The hyperfine ground state of a manganese ion with 9 nuclei

A spin 5/2, S₁, has H = Σ A S₁·I (model values, MHz) with 1 × ⁵⁵Mn (I = 5/2, A = 60), 4 × ¹H (I = 1/2, A = 6), 2 × ¹⁴N (I = 1, A = 3) and 2 × ¹H (I = 1/2, A = −12). Bound the lowest energy E₀.

Bounds are rounded outwards (lower ones down, upper ones up), term by term in the sums for δ. Errors come from the printed bounds.

E₀ is at least the sum of the minima of H's parts, and for spins a ≤ b a dot product lies between −a(b+1) and ab. Nucleus by nucleus, E₀ ≥ −60×(5/2)×(5/2 + 1) − 4×6×(1/2)×(5/2 + 1) − 2×3×1×(5/2 + 1) − 2×12×(5/2)×(1/2) = −618.

Call the groups' total spins S₂ to S₅. A star of bonds has no sign problem, so by Perron–Frobenius the ground state has each at its largest size, K = 5/2 for S₂, 4×1/2 = 2 for S₃, 2×1 = 2 for S₄ and 2×1/2 = 1 for S₅. Lieb–Mattis gives its total spin, S = |5/2 + 2 + 2 − 1 − 5/2| = 3. The collinear state gives E₀ ≤ −(5/2)×(60×5/2 + 6×2 + 3×2 + 12×1) = −450, and group by group E₀ ≥ −60×(5/2)×(5/2 + 1) − 6×2×(5/2 + 1) − 3×2×(5/2 + 1) − 12×(5/2)×1 = −618.

Slice the couplings into nested layers, each with one coupling to a sum of spins S(…):
  54 S₁·S₂ ≥ −54×(5/2)×(5/2 + 1) = −472.5
  3 S₁·S(2,3) ≥ −3×(5/2)×(9/2 + 1) = −41.25
  3 S₁·S(2,3,4) ≥ −3×(5/2)×(13/2 + 1) = −56.25
  −12 S₁·S₅ ≥ −12×(5/2)×1 = −30
So E₀ ≥ −600.

The negative couplings give at least −30, and the positive ones can be treated better. Split S₁ into 5 spins 1/2, and minimize each alone. For spin 1/2 and A > 0 the ground state has every group up and the central spin down, mixed with single flip-flops. Its energy is −ΣAK/2 − δ, where the secular equation reads δ = Σ A²K/(2ΣAK + 2δ − A). Here 2ΣAK = 336 and A²K = 60²×5/2 = 9000, 6²×2 = 72, 3²×2 = 18. The right side falls with δ, so upper and lower bounds alternate, starting from half the largest A:
  δ ≤ 30 gives δ ≥ 9000/336 + 72/390 + 18/393 ≥ 26.78 + 0.18 + 0.04 = 27
  δ ≥ 27 gives δ ≤ 9000/330 + 72/384 + 18/387 ≤ 27.28 + 0.19 + 0.05 = 27.52
  δ ≤ 27.52 gives δ ≥ 9000/331.04 + 72/385.04 + 18/388.04 ≥ 27.187 + 0.186 + 0.046 = 27.419
  δ ≥ 27.419 gives δ ≤ 9000/330.838 + 72/384.838 + 18/387.838 ≤ 27.204 + 0.188 + 0.047 = 27.439
So E₀ ≥ −30 − 5×(336/4 + 27.439) = −587.195.

From above, couple spins of sizes a and b to c (a ⊗ b → c), step by step. In a coupled state Sᵢ acts as gᵢS(X) (projection theorem), with g = 1 at first. Joining X to Y adds the energy G times the product S(X)·S(Y), where G = Σ A gᵢgⱼ over the bonds between them:
  Align S(1,5) to 7/2: g = 2/7 for spin 1 and 5/7 for spin 5/2, inner bonds −12×2.5 = −30.
  Align S(3,4) to 4: g = 1/2.
  S(1,5) with S₂, 7/2 ⊗ 5/2 → 1: product (2 − 15.75 − 8.75)/2 = −11.25, G = 60×(5/7) = 300/7, energy −3375/7; g scales by (15.75 − 11.25)/2 = 9/4 and −5/4.
  S(1,2,5) with S(3,4), 1 ⊗ 4 → 3: product (12 − 2 − 20)/2 = −5, G = 6×(1/2)×(45/28) + 3×(1/2)×(45/28) = 405/56, energy −2025/56.
So E₀ ≤ −30 − 3375/7 − 2025/56 = −30705/56, with S = 3.

Diagonalizing 220 states certifies −565.07 ≤ E₀ ≤ −565.06 MHz. Measured from the upper end, and relative to the 115.06 that it gains below the collinear state, the errors are 46% for nuclei, 46% for groups, 30% for layers, 19% for δ and 15% for the coupled state. At total Sᶻ = 3, ⟨Sᶻ⟩ ≈ −1.296 for S₁, 1.306 for S₂, 1.786 for S₃, 1.920 for S₄ and −0.716 for S₅.